Bounds on the spin states of an octahedral d⁶ complex

The cluster has seven orbitals and 10 electrons, with model parameters in eV:
- ion A: orbitals xz, yz, xy, z² and x²−y² at ε = −12.2, with z² and x²−y² raised by 0.5; U = 4, J = 0.8
- ligand L: orbitals z² and x²−y² at ε = 0; no interaction
Each atom has Σ εᵢnᵢ + U Σ nᵢ↑nᵢ↓, plus Kanamori's (U − 5J/2)nᵢnⱼ − 2J Sᵢ·Sⱼ + J(c†ᵢ↑c†ᵢ↓cⱼ↓cⱼ↑ + h.c.) for each pair of its orbitals. The hopping −t Σσ (c†ᵢσ cⱼσ + h.c.) has t = 1.02 for A(z²)–L(z²) and A(x²−y²)–L(x²−y²). Ligand orbitals are named after the d orbitals whose symmetry they share.

E(S) is this finite model's lowest energy with total spin S, measured from −42.6 eV, the rounded minimum without hopping. Which spin is lowest, and how much of the Hilbert space does a proof need?

Bounds are rounded outwards (lower ones down, upper ones up, after a tiny safety margin that can shift even round values). Unless stated otherwise, differences and percentages come from the printed numbers, and those marked ≤ are rounded up.

Write n(s) for an atom with n electrons and spin s. The atomic multiplets used below are
- A: 6(2) at −42.6; 6(1) at −39.646 and −36.754; 6(0) at −38.318; 7(3/2) at −39.6 and −39.1; 7(1/2) at −37.5, −37.2 and −36.776; 8(1) at −35 and −34.5; 8(0) at −33.4 and −33.056
- L: 0 for any filling

Sort the states of spin S into classes by the multiplet on each atom. If a state's parts have lengths xₖ, then ⟨H⟩ ≥ Σ fₖxₖ² − 2Σ τₖₗxₖxₗ, where fₖ is class k's atomic energy and τₖₗ, for l < k, is the norm of the hopping between two classes. So this comparison matrix's lowest eigenvalue bounds E(S) from below. H also conserves the parity of the electron count in each of {A(z²), L(z²)}, {A(x²−y²), L(x²−y²)}, A(xz), A(yz) and A(xy), so each parity sector can have its own matrix, and E(S) is at least the least of their bounds. Numerically a lowest state lies in (even, even, even, even, even) for S = 0, (odd, even, even, odd, even) for S = 1 and (odd, odd, odd, odd, even) for S = 2. There the matrix has 17 classes for S = 0, 12 classes for S = 1 and three classes for S = 2, of which the table lists the main ones.

class | A L | f | τ to earlier rows, S = 0 | τ to earlier rows, S = 1 | τ to earlier rows, S = 2 | x² at the bound, S = 2 | true weight
1 | 6(2) 4(0) | 0 | no such state | no such state | – | 0.872 | 0.872
2 | 6(1) 4(0) | 2.954 | no such state | – | no such state | – | –
3 | 7(3/2) 3(1/2) | 3 | no such state | 1.06 to 2 | no such state | – | –
4 | 7(3/2) 3(1/2) | 3.5 | no such state | no such state | 1.44 to 1 | 0.125 | 0.125
5 | 6(0) 4(0) | 4.282 | – | no such state | no such state | – | –
6 | 7(1/2) 3(1/2) | 5.1 | 1.86 to 5 | no such state | no such state | – | –
7 | 7(1/2) 3(1/2) | 5.4 | no such state | 0.992 to 2 | no such state | – | –
8 | 7(1/2) 3(1/2) | 5.824 | no such state | 0.786 to 2 | no such state | – | –
9 | 6(1) 4(0) | 5.846 | no such state | 0.512 to 3, 0.479 to 7, 0.292 to 8 | no such state | – | –
10 | 8(1) 2(1) | 7.6 | 1.62 to 6 | no such state | no such state | – | –
11 | 8(1) 2(0) | 8.1 | no such state | 1.44 to 3, 1.02 to 7, 0.712 to 8 | no such state | – | –
12 | 8(1) 2(1) | 8.1 | no such state | 0.589 to 3, 1.10 to 7, 0.581 to 8 | no such state | – | –
13 | 8(0) 2(0) | 9.2 | 1.32 to 6 | no such state | no such state | – | –
14 | 8(0) 2(0) | 9.544 | 1.10 to 6 | no such state | no such state | – | –
the rest | … | … | … | … | … | 0.003 | 0.003

With their entries unrounded, the whole matrices' lowest eigenvalues are at least 2.2126, 1.2801 and −0.5451. Next, keep all states below a cut in f. Alone they give an upper bound. Keeping their coupling to the rest, whose own block is replaced by floors from its comparison matrix, gives a lower bound. For S = 2 the cuts keep 5, 5, 25, 35 and 35 of 35 states. The last row is a verified diagonalization, and the others took 0.5 s in all.

method | E(0) | E(1) | E(2)
classes by charge alone | ≥ 2.023 | ≥ 0.865 | ≥ −0.619
classes by multiplet | ≥ 2.212 | ≥ 1.280 | ≥ −0.546
classes by multiplet and parity | ≥ 2.212 | ≥ 1.280 | ≥ −0.546
cut at 1 eV | ≥ 2.212 | ≥ 1.280 | [−0.546, 0.001]
cut at 3 eV | ≥ 2.212 | [1.280, 2.955] | [−0.546, 0.001]
cut at 6 eV | [2.212, 2.789] | [1.283, 1.652] | [−0.546, −0.517]
cut at 10 eV | [2.251, 2.318] | [1.391, 1.400] | [−0.546, −0.545]
cut at 16 eV | [2.273, 2.275] | [1.391, 1.392] | [−0.546, −0.545]
all states | [2.2739, 2.2740] | [1.3911, 1.3912] | [−0.5451, −0.5450]

For S = 2 the multiplet bound in the sector shown is tight to 10⁻⁶ eV before rounding. The ground state is a quintet, and the triplet is 1936.1 to 1936.3 meV higher. Given its upper bound, the rows down to classes by charge alone already exclude the other spins shown.

With every hopping scaled, the bound by multiplet and parity and a numerical eigenvector give these brackets.

factor | E(0) | E(1) | E(2) | width/|E(2)|
0.25 | [4.0540, 4.0555] | [2.6723, 2.6745] | [−0.03693, −0.03692] | ≤0.03%
0.5 | [3.554, 3.566] | [2.288, 2.305] | [−0.14509, −0.14508] | ≤0.01%
1.5 | [0.617, 0.762] | [0.014, 0.305] | [−1.12881, −1.12880] | ≤0.01%
2 | [−1.129, −0.882] | [−1.417, −0.897] | [−1.83456, −1.83455] | ≤0.01%